Sharing out the kinetic energy in Li₂H₆¹¹⁺ as a piece of the square lattice

Nuclei 1–8, of charges 1, 1, 1, 3, 3, 1, 1, 1, are fixed in the xy plane at (0,0), (0,1), (1,0), (2,0), (2,1), (3,1), (4,0) and (4,1), in units of 0.5. An electron in ℝ³, at distances r₁, …, r₈ from them, has H = −½Δ − 1/r₁ − 1/r₂ − 1/r₃ − 3/r₄ − 3/r₅ − 1/r₆ − 1/r₇ − 1/r₈ in atomic units. How well do fragments of fewer than 8 nuclei bound its ground energy E from below?

Bounds are rounded outwards (lower ones down, upper ones up). Gaps, and the percentages of them closed, come from the printed bounds.

The point group C₂h makes the sites within {1,8}, {2,7}, {3,6} and {4,5} equivalent. The distances are
site | to 1 | to 2 | to 3 | to 4 | to 5 | to 6 | to 7 | to 8
1 | 0 | 0.5 | 0.5 | 1 | 1.12 | 1.58 | 2 | 2.06
2 | 0.5 | 0 | 0.707 | 1.12 | 1 | 1.5 | 2.06 | 2
3 | 0.5 | 0.707 | 0 | 0.5 | 0.707 | 1.12 | 1.5 | 1.58
4 | 1 | 1.12 | 0.5 | 0 | 0.5 | 0.707 | 1 | 1.12

If H is an average of Hamiltonians with charges on fewer sites, E is at least the average of their ground energies, since H's ground state is a trial state for each of these fragments. If each fragment's weight is shared among its images under C₂h, it's enough to match the total charges 2 on {1,8}, 2 on {2,7}, 2 on {3,6} and 6 on {4,5}. Single atoms do best with charge 12 each and the weights 1/6, 1/6, 1/6 and 1/2, which gives E ≥ −72. For more sites, a search with linear programs picks weights, and charges in steps of 0.5. Beyond pairs it skips some sets of sites, favouring the most spread out. Pairs are certified in spheroidal coordinates, larger fragments by Birman–Schwinger.

With nearest-neighbour pairs:
−½Δ − 6/r₁ − 6/r₂ (sites 0.5 apart) ≥ −32.80, weight 1/3
−½Δ − 6/r₃ − 6/r₄ (sites 0.5 apart) ≥ −32.80, weight 1/3
−½Δ − 6/r₄ − 6/r₅ (sites 0.5 apart) ≥ −32.80, weight 1/3
The charges add up: (1/3)(6) = 2 on {1,8}; (1/3)(6) = 2 on {2,7}; (1/3)(6) = 2 on {3,6}; (1/3)(6) + (1/3)(12) = 6 on {4,5}. So E ≥ −(1/3)(32.80) − (1/3)(32.80) − (1/3)(32.80) ≥ −32.80.

With all pairs:
−½Δ − 6/r₁ − 6/r₅ (sites 1.12 apart) ≥ −23.62, weight 1/3
−½Δ − 6/r₂ − 6/r₄ (sites 1.12 apart) ≥ −23.62, weight 1/3
−½Δ − 6/r₃ − 6/r₅ (sites 0.707 apart) ≥ −27.93, weight 1/3
The charges add up: (1/3)(6) = 2 on {1,8}; (1/3)(6) = 2 on {2,7}; (1/3)(6) = 2 on {3,6}; (1/3)(6) + (1/3)(6) + (1/3)(6) = 6 on {4,5}. So E ≥ −(1/3)(23.62) − (1/3)(23.62) − (1/3)(27.93) ≥ −25.06.

With triples:
−½Δ − 5/r₁ − 3.5/r₄ − 4/r₅ (sites 1, 1.12, 0.5 apart) ≥ −21.11, weight 342/1081
−½Δ − 4/r₁ − 4/r₅ − 4/r₇ (sites 1.12, 2, 1.12 apart) ≥ −15.43, weight 113/1081
−½Δ − 4.5/r₂ − 3.5/r₄ − 3.5/r₅ (sites 1.12, 1, 0.5 apart) ≥ −18.92, weight 380/1081
−½Δ − 4/r₃ − 3/r₄ − 4.5/r₆ (sites 0.5, 1.12, 0.707 apart) ≥ −19.99, weight 104/1081
−½Δ − 4/r₃ − 3.5/r₄ − 5/r₆ ≥ −22.60, weight 142/1081
The charges add up: (342/1081)(5) + (113/1081)(4) = 2 on {1,8}; (113/1081)(4) + (380/1081)(4.5) = 2 on {2,7}; (104/1081)(8.5) + (142/1081)(9) = 2 on {3,6}; (342/1081)(7.5) + (113/1081)(4) + (380/1081)(7) + (104/1081)(3) + (142/1081)(3.5) = 6 on {4,5}. So E ≥ −(342/1081)(21.11) − (113/1081)(15.43) − (380/1081)(18.92) − (104/1081)(19.99) − (142/1081)(22.60) ≥ −19.84.

With quadruples:
−½Δ − 3/r₁ − 3/r₄ − 3.5/r₅ − 3/r₇ (sites 1, 1.12, 2, 0.5, 1, 1.12 apart) ≥ −18.60, weight 2/17
−½Δ − 2.5/r₁ − 3.5/r₄ − 3.5/r₅ − 2.5/r₈ (sites 1, 1.12, 2.06, 0.5, 1.12, 1 apart) ≥ −19.17, weight 22/85
−½Δ − 3/r₁ − 3.5/r₄ − 3.5/r₅ − 3/r₈ ≥ −20.14, weight 1/17
−½Δ − 2.5/r₂ − 3.5/r₄ − 3.5/r₅ − 2.5/r₇ (sites 1.12, 1, 2.06, 0.5, 1, 1.12 apart) ≥ −19.17, weight 28/85
−½Δ − 4/r₃ − 3/r₄ − 4.5/r₆ (sites 0.5, 1.12, 0.707 apart) ≥ −19.99, weight 4/17
The charges add up: (2/17)(3) + (22/85)(5) + (1/17)(6) = 2 on {1,8}; (2/17)(3) + (28/85)(5) = 2 on {2,7}; (4/17)(8.5) = 2 on {3,6}; (2/17)(6.5) + (22/85)(7) + (1/17)(7) + (28/85)(7) + (4/17)(3) = 6 on {4,5}. So E ≥ −(2/17)(18.60) − (22/85)(19.17) − (1/17)(20.14) − (28/85)(19.17) − (4/17)(19.99) ≥ −19.36.

All 8 nuclei together, with 11 Sturmian shells each, give −18.586 ≤ E ≤ −18.531 in 1.7 s. Gaps are measured from −18.531.
fragments | site sets tried | lower | gap/(−E) | previous gap closed | added time
atoms | 4 | −72 | 289% | – | –
nearest-neighbour pairs | 4 | −32.80 | 77% | 73% | 0.2 s
all pairs | 16 | −25.06 | 35% | 54% | 0.6 s
triples | 15 | −19.84 | 7.1% | 80% | 15 s
quadruples | 12 | −19.36 | 4.5% | 37% | 29 s

By weight, the chosen pairs are 0.982 apart, against 1.08 over all 28 pairs. Searching again without one pair and its equivalents takes −25.06 to −25.33 for {1,5}, −25.33 for {2,4} and −25.15 for {3,5}. The pair bound lets each fragment choose its own state, with these uncertified moments:
state | ⟨−½Δ⟩ | ⟨1/r⟩ at 1,8 | ⟨1/r⟩ at 2,7 | ⟨1/r⟩ at 3,6 | ⟨1/r⟩ at 4,5
{1,5}, charges 6, 6 | 17.0 | 3.38 | – | – | 3.38
{2,4}, charges 6, 6 | 17.0 | – | 3.38 | – | 3.38
{3,5}, charges 6, 6 | 15.7 | – | – | 3.64 | 3.64
all 8 | 6.8 | 0.978 | 0.970 | 1.76 | 3.00
On average they pay 16.6 of kinetic energy for 41.7 of attraction, where the real state pays 6.8 for 25.3.